Bounds on the spin states of a ligand-centred triangle of ions of spin 1, 1/2 and 1/2, with an extra electron

The cluster has six orbitals and nine electrons, with model parameters in eV:
- ion A: orbitals d₁ and d₂ at ε = −1; U = 3, J = 0.5
- ions B and C: orbital d₁ at ε = 1; U = 3
- ligand L: orbitals x and y at ε = −6; U = 4, J = 1.2
Each atom has Σ εᵢnᵢ + U Σ nᵢ↑nᵢ↓, plus Kanamori's (U − 5J/2)nᵢnⱼ − 2J Sᵢ·Sⱼ + J(c†ᵢ↑c†ᵢ↓cⱼ↓cⱼ↑ + h.c.) for each pair of its orbitals. The hopping −t Σσ (c†ᵢσ cⱼσ + h.c.) has t = 1.2 for A(d₁)–L(x); t = −0.6 for B(d₁)–L(x) and C(d₁)–L(x); t = 1.04 for B(d₁)–L(y); t = −1.04 for C(d₁)–L(y).

E(S) is this finite model's lowest energy with total spin S, measured from −6.5 eV, the rounded minimum without hopping. Which spin is lowest, and how much of the Hilbert space does a proof need?

Bounds are rounded outwards (lower ones down, upper ones up, after a tiny safety margin that can shift even round values). Unless stated otherwise, differences and percentages come from the printed numbers.

Write n(s) for an atom with n electrons and spin s. The atomic multiplets used below are
- A: 2(1) at −0.5; 2(0) at 0.5 and 1.5; 3(1/2) at 3.5; 4(0) at 9
- B and C: 0(0) at 0; 1(1/2) at 1; 2(0) at 5
- L: 2(1) at −11.6; 2(0) at −9.2; 3(1/2) at −12; 4(0) at −12

Sort the states of spin S into classes by the multiplet on each atom, merging classes that differ by a symmetry of the bond pattern. If a state's parts have lengths xₖ, then ⟨H⟩ ≥ Σ fₖxₖ² − 2Σ τₖₗxₖxₗ, where fₖ is class k's atomic energy and τₖₗ, for l < k, is the norm of the hopping between two classes. So this comparison matrix's lowest eigenvalue bounds E(S) from below. H also conserves the parity of the electron count in each of {A(d₁), B(d₁), C(d₁), L(x), L(y)} and A(d₂), so each parity sector can have its own matrix, and E(S) is at least the least of their bounds. Numerically a lowest state lies in (odd, even) for S = 1/2 and (even, odd) for S = 3/2. There the matrix has 18 classes for S = 1/2 and five classes for S = 3/2, of which the table lists the main ones.

class | A B C L | f | τ to earlier rows, S = 1/2 | τ to earlier rows, S = 3/2 | x² at the bound, S = 1/2 | true weight
1 | 2(1) 2(0) 1(1/2) 4(0) | 0 | no such state | – | – | –
2 | 3(1/2) 1(1/2) 1(1/2) 4(0) | 0 | – | – | 0.481 | 0.753
3 | 2(0) 2(0) 1(1/2) 4(0) | 1 | – | no such state | 0.088 | 0.037
4 | 2(0) 2(0) 1(1/2) 4(0) | 2 | – | no such state | 0.040 | 0.013
5 | 3(1/2) 2(0) 0(0) 4(0) | 3 | – | no such state | 0.041 | 0.0003
6 | 2(1) 2(0) 2(0) 3(1/2) | 4 | no such state | 1.47 to 1 | – | –
7 | 3(1/2) 2(0) 1(1/2) 3(1/2) | 4 | 1.70 to 2, 1.20 to 3, 1.20 to 4, 1.70 to 5 | 1.20 to 1, 1.70 to 2 | 0.256 | 0.143
8 | 2(0) 2(0) 2(0) 3(1/2) | 5 | 1.47 to 3 | no such state | 0.010 | 0.004
9 | 4(0) 1(1/2) 1(1/2) 3(1/2) | 5.5 | 1.20 to 2 | no such state | 0.032 | 0.035
10 | 2(0) 2(0) 2(0) 3(1/2) | 6 | 1.47 to 4 | no such state | 0.005 | 0.001
11 | 3(1/2) 2(0) 2(0) 2(1) | 8.4 | 1.70 to 7, 1.04 to 8, 1.04 to 10 | 1.20 to 6, 1.70 to 7 | 0.012 | 0.006
12 | 4(0) 2(0) 1(1/2) 2(1) | 9.9 | 1.20 to 7, 1.34 to 9 | no such state | 0.007 | 0.001
13 | 3(1/2) 2(0) 2(0) 2(0) | 10.8 | 1.70 to 7, 0.600 to 8, 0.600 to 10 | no such state | 0.006 | 0.0002
14 | 4(0) 2(0) 1(1/2) 2(0) | 12.3 | 1.20 to 7, 1.47 to 9 | no such state | 0.005 | 0.003
the rest | … | … | … | … | 0.017 | 0.003

With their entries unrounded, the whole matrices' lowest eigenvalues are at least −1.545 and −1.134. Next, keep all states below a cut in f. Alone they give an upper bound. Keeping their coupling to the rest, whose own block is replaced by floors from its comparison matrix, gives a lower bound. For S = 1/2 the cuts keep 6, 12, 46, 56 and 68 of 70 states. The last row is a verified diagonalization, and the others took 0.2 s in all.

method | E(1/2) | E(3/2)
classes by charge alone | ≥ −1.792 | ≥ −1.252
classes by multiplet | ≥ −1.913 | ≥ −1.252
classes by multiplet and parity | ≥ −1.564 | ≥ −1.134
cut at 1 eV | [−1.564, 0.001] | [−1.029, 0.001]
cut at 3 eV | [−1.564, 0.001] | [−1.029, 0.001]
cut at 6 eV | [−1.056, −0.872] | [−0.961, −0.884]
cut at 10 eV | [−0.978, −0.928] | [−0.961, −0.960]
cut at 16 eV | [−0.977, −0.973] | [−0.961, −0.960]
all states | [−0.9769, −0.9768] | [−0.9610, −0.9609]

For S = 1/2 the multiplet bound in the sector shown misses the last row's upper end by 0.5682 eV, or 58% of |E(1/2)|, which measures the gain from hopping. Making the true state's couplings between classes all negative accounts for 0.1% of the unrounded slack; that part is interference around loops of classes. Finer classes needn't help: for S = 1/2, splitting the charge classes by multiplet lowers the bound. The ground state is a doublet, and the quartet is 15.8 to 16.0 meV higher. Given its upper bound, the rows down to the cut at 6 eV already exclude the other spin shown.

With every hopping scaled, the bound by multiplet and parity and a numerical eigenvector give these brackets.

factor | E(1/2) | E(3/2) | width/|E(1/2)|
0.25 | [−0.086, −0.061] | [−0.082, −0.066] | 41%
0.5 | [−0.363, −0.244] | [−0.317, −0.261] | 49%
1.5 | [−3.651, −2.175] | [−2.241, −1.944] | 68%
2 | [−6.121, −3.710] | [−3.505, −3.093] | 65%